Periodic minorants for the fluxonium potential 0.25φ² + 16 cos φ − 1.6 cos 2φ

A Josephson junction shunted by an inductor, at half a flux quantum, has H = 4n² + V in units of its charging energy, with V = 0.25φ² + 16 cos φ − 1.6 cos 2φ. Here n = −i d/dφ, and φ runs over the whole line. Bound the two lowest levels, E₀ and E₁.

Bounds, including those on π² and E₁ − E₀, are rounded outwards (lower ones down, upper ones up). Gaps come from the printed numbers, and keep two significant digits.

Replacing the cosines by −17.6 leaves an oscillator of frequency 2, so E₀ ≥ −16.60 and E₁ ≥ −14.60. To do better, take a whole number M, put z = cos(φ/M), and keep the first J of the positive terms in φ² = M²[2(1 − z) + (1/3)(1 − z)² + (4/45)(1 − z)³ + …], for |φ| ≤ πM. Neumann cuts at ±πM only lower the levels, so in each parity the lesser of the inner level and the least V outside is a lower bound. With M = 3, V > 4.45 outside, as π² > 9.8, and J = 1 gives V ≥ −51.2z⁶ + 76.8z⁴ + 64z³ − 28.8z² − 52.5z + 6.1 inside. The inner problem's lowest even and odd states ψ have the sign of a factor G, so μₜ = ∫zᵗGψ dφ are moments of a positive measure (Handy and Bessis). Write (H − E)Gh(z) = GR, with primes for d/dz. Then ∫GRψ dφ = 0 is their recursion.
For E₀, with G = 1 and μ₀ = 1:
  R = ((4/9)z² − 4/9)h″ + (4/9)zh′ + (−51.2z⁶ + 76.8z⁴ + 64z³ − 28.8z² − 52.5z + 6.1 − E)h
  −51.2μₜ₊₆ + 76.8μₜ₊₄ + 64μₜ₊₃ − 28.8μₜ₊₂ − 52.5μₜ₊₁ + [(1/90)(40t² + 549) − E]μₜ − (4/9)t(t − 1)μₜ₋₂ = 0
  μ₆ = (61 − 10E − 525μ₁ − 288μ₂ + 640μ₃ + 768μ₄)/512
  μ₇ = (589μ₁ − 90Eμ₁ − 4725μ₂ − 2592μ₃ + 5760μ₄ + 6912μ₅)/4608
  μ₈ = (1487 − 270E − 14175μ₁ − 6358μ₂ − 180Eμ₂ + 7830μ₃ + 15552μ₄ + 11520μ₅)/9216
At E = −11,
  h = z⁶ + 10z⁵ − 10z⁴ − 11z³ + 11.3z² − 1.62z + 0.65
  h′ = 6z⁵ + 50z⁴ − 40z³ − 33z² + 22.6z − 1.62
  h″ = 30z⁴ + 200z³ − 120z² − 66z + 22.6
  R = −51.2z¹² − 512z¹¹ + 588.8z¹⁰ + 1395.2z⁹ − 735.36z⁸ − 1742.356z⁷ − 73.34z⁶ + (1938032/1125)z⁵ − (5143/90)z⁴ − (3716923/4500)z³ + (74921/225)z² − (99641/3000)z + 1927/1800
R is positive for −1 < z < 1, with minimum 0.021 at z ≈ 0.539. As h > 0 too, the local energy E + R/h exceeds E, and E₀ > −11 (Barta).
For E₁, with G = sin(φ/6) and μ₀ = 1:
  R = ((4/9)z² − 4/9)h″ + ((8/9)z + 4/9)h′ + (−51.2z⁶ + 76.8z⁴ + 64z³ − 28.8z² − 52.5z + 559/90 − E)h
  −51.2μₜ₊₆ + 76.8μₜ₊₄ + 64μₜ₊₃ − 28.8μₜ₊₂ − 52.5μₜ₊₁ + [(1/90)(40t² + 40t + 559) − E]μₜ + (4/9)tμₜ₋₁ − (4/9)t(t − 1)μₜ₋₂ = 0
  μ₆ = (559 − 90E − 4725μ₁ − 2592μ₂ + 5760μ₃ + 6912μ₄)/4608
  μ₇ = (40 + 639μ₁ − 90Eμ₁ − 4725μ₂ − 2592μ₃ + 5760μ₄ + 6912μ₅)/4608
  μ₈ = (1517 − 270E − 14015μ₁ − 6178μ₂ − 180Eμ₂ + 7830μ₃ + 15552μ₄ + 11520μ₅)/9216
At E = −10,
  h = z⁶ − 1.3z⁵ + 0.2z³ + 0.11z² + 0.01z + 0.011
  h′ = 6z⁵ − 6.5z⁴ + 0.6z² + 0.22z + 0.01
  h″ = 30z⁴ − 26z³ + 1.2z + 0.22
  R = −51.2z¹² + 66.56z¹¹ + 76.8z¹⁰ − 46.08z⁹ − 117.632z⁸ − 0.212z⁷ + (2785783/22500)z⁶ − (151619/4500)z⁵ − (319561/11250)z⁴ + (94549/9000)z³ + (16891/11250)z² − (15157/18000)z + 7649/90000
R is positive for −1 < z < 1, with minimum 0.0021 at z ≈ 0.519. Also h > 0, so E₁ > −10.

The table has the best bounds found for other M and J too, each with an exactly checked h. Diagonalization guides the choice of M, E and the highest moment, and the times leave out the lower orders run first. The gap is from E₀'s lower bound to its best upper bound, which is given below, relative to E₁ − E₀ ≈ 9.70×10⁻⁴.

M | J | highest moment in either parity | E₀ ≥ | E₁ ≥ | gap | seconds
3 | 1 | 24 | −9.14 | −9.14 | 250 | 0.6
3 | 2 | 24 | −8.940 | −8.939 | 42 | 0.6
4 | 1 | 32 | −9.04 | −9.04 | 140 | 1
4 | 3 | 40 | −8.9013 | −8.9003 | 1.8 | 2
5 | 4 | 48 | −8.899618 | −8.898646 | 0.050 | 5
6 | 8 | 56 | −8.8995716 | −8.89860018 | 0.0022 | 10

For M = 4 and J = 3 the potential is (−9216z⁸ + 18432z⁶ − 5760z⁴ − 16z³ − 3348z² − 528z + 1084)/45. Moments up to z⁸, z¹², z¹⁶, z²⁰, z²⁴, z³² and z⁴⁰ give E₀ ≥ −15.2, −12.2, −10.0, −9.14, −8.938, −8.9017 and −8.9013.

From above, a Gaussian of variance v, and φ times it, have the energies
  1/v + 0.25v + 16 exp(−0.5v) − 1.6 exp(−2v)
  3/v + 0.75v + 16(1 − v) exp(−0.5v) − 1.6(1 − 4v) exp(−2v)

oscillator states of each parity | v | E₀ ≤ | E₁ ≤
1 | 4 | 3.42 | −2.73
4 | 1.4 | −8.59 | −8.40
12 | 0.6 | −8.8995692 | −8.8985991
45 | 0.8 | −8.8995695 | −8.89859954

So the best bounds put the transition energy E₁ − E₀ in [0.00096932, 0.00097206].